A stack of four layers of electrons and holes

Fermions with the Coulomb interaction fill parallel planes, each with density 1/(πr_s²) and a neutralizing background in that plane, with no tunnelling. In Hartree units, we bound the ground-state energy per particle, ε, for d = 1.5, 4 and 10.

Layer | Height z | Charge | r_s | Flavours | Principal masses
1 | 0 | −1 | 4 | 1 | 1, 2
2 | d | −1 | 8 | 2 | 1
3 | 2d | 1 | 6 | 4 | 2, 4
4 | 3d | 1 | 3 | 1 | 1

Bounds on ε are rounded outwards (lower ones down, upper ones up). Gaps and the trial's gain come from the printed numbers.

A layer with ν flavours has kinetic energy at least t = 1/(ν m r_s²), and its Fermi sea has the exchange energy −8/(3π√ν r_s), with m the masses' geometric mean and exchange reduced by the ellipse. From above, each layer is independently a sea, a polarized sea or a crystal (a polarized determinant of Gaussians on a triangular lattice). Let x be its share of the particles.

Layer | Share x | t | Exchange | Best state | Kinetic | Potential
1 | 36/125 | 0.0442 | −0.211 | crystal | 0.0590 | −0.2292
2 | 9/125 | 0.00781 | −0.0750 | crystal | 0.0224 | −0.1179
3 | 16/125 | 0.00246 | −0.0702 | crystal | 0.0209 | −0.1657
4 | 64/125 | 0.1111 | −0.283 | sea | 0.1111 | −0.2829
So Σxt = 0.0705 and ε ≤ −0.162.

From below (Onsager, Lieb–Narnhofer), smear each charge of layer i, and its background, over a ball of radius Rᵢ, and let zᵢⱼ be the layers' distances. By Newton's theorem that can only lower repulsion, and leaves attraction alone if Rᵢ + Rⱼ ≤ zᵢⱼ. The smeared energy is positive, once the self-energies 3x/(5R) are added. A sheet's potential is −2πn|z|, so unsmearing the backgrounds costs xᵢ⟨|zᵢⱼ + h − h′| − zᵢⱼ⟩/r_s,j² for each ordered pair of layers, h and h′ being heights in their balls. Within a layer that's 18xR/(35r_s²). For hollow shells 3/5 and 18/35 become 1/2 and 2/3.

d = 1.5 | 1 | 2 | 3 | 4
R | 2.15 | 0.65 | 0.85 | 2.35
R/r_s | 0.54 | 0.081 | 0.14 | 0.78
self-energy | 0.0804 | 0.0665 | 0.0904 | 0.1307
own background | 0.0199 | 0.0004 | 0.0016 | 0.0688
Opposite charges about touch for 1–3 (2.15 + 0.85 ≤ 3), 2–3 (0.65 + 0.85 ≤ 1.5), 1–4 (2.15 + 2.35 ≤ 4.5) and 2–4 (0.65 + 2.35 ≤ 3). The overlap 3–4 (0.85 + 2.35 > 1.5) costs 0.0022 and 1–2 (2.15 + 0.65 > 1.5) costs 0.0004. So ε ≥ 0.0705 − 0.3680 − 0.0907 − 0.0026, which certifies −0.391.

d = 4 | 1 | 2 | 3 | 4
R | 4.26 | 1.76 | 2.24 | 3.22
R/r_s | 1.1 | 0.22 | 0.37 | 1.1
self-energy | 0.0406 | 0.0245 | 0.0343 | 0.0954
own background | 0.0394 | 0.0010 | 0.0041 | 0.0942
Opposite charges about touch for 2–3 (1.76 + 2.24 ≤ 4). The overlap 1–2 (4.26 + 1.76 > 4) costs 0.0001 and 3–4 (2.24 + 3.22 > 4) costs 0.0001. So ε ≥ 0.0705 − 0.1948 − 0.1387 − 0.0002, which certifies −0.264.

d = 10 | 1 | 2 | 3 | 4
R | 4.3 | 5 | 5 | 3.2
R/r_s | 1.1 | 0.63 | 0.83 | 1.1
self-energy | 0.0402 | 0.0086 | 0.0154 | 0.0960
own background | 0.0398 | 0.0029 | 0.0091 | 0.0936
Opposite charges about touch for 2–3 (5 + 5 ≤ 10). No two layers' balls overlap. So ε ≥ 0.0705 − 0.1602 − 0.1454, which certifies −0.236.

ε ≥ | d = 1.5 | d = 4 | d = 10
equal shells | −0.636 (R = 0.75) | −0.286 (R = 2) | −0.256 (R = 3.1)
unequal shells | −0.361 | −0.266 | −0.246
unequal balls | −0.391 | −0.264 | −0.236
best gap/0.233, the trial's gain over Σxt | 85% | 44% | 32%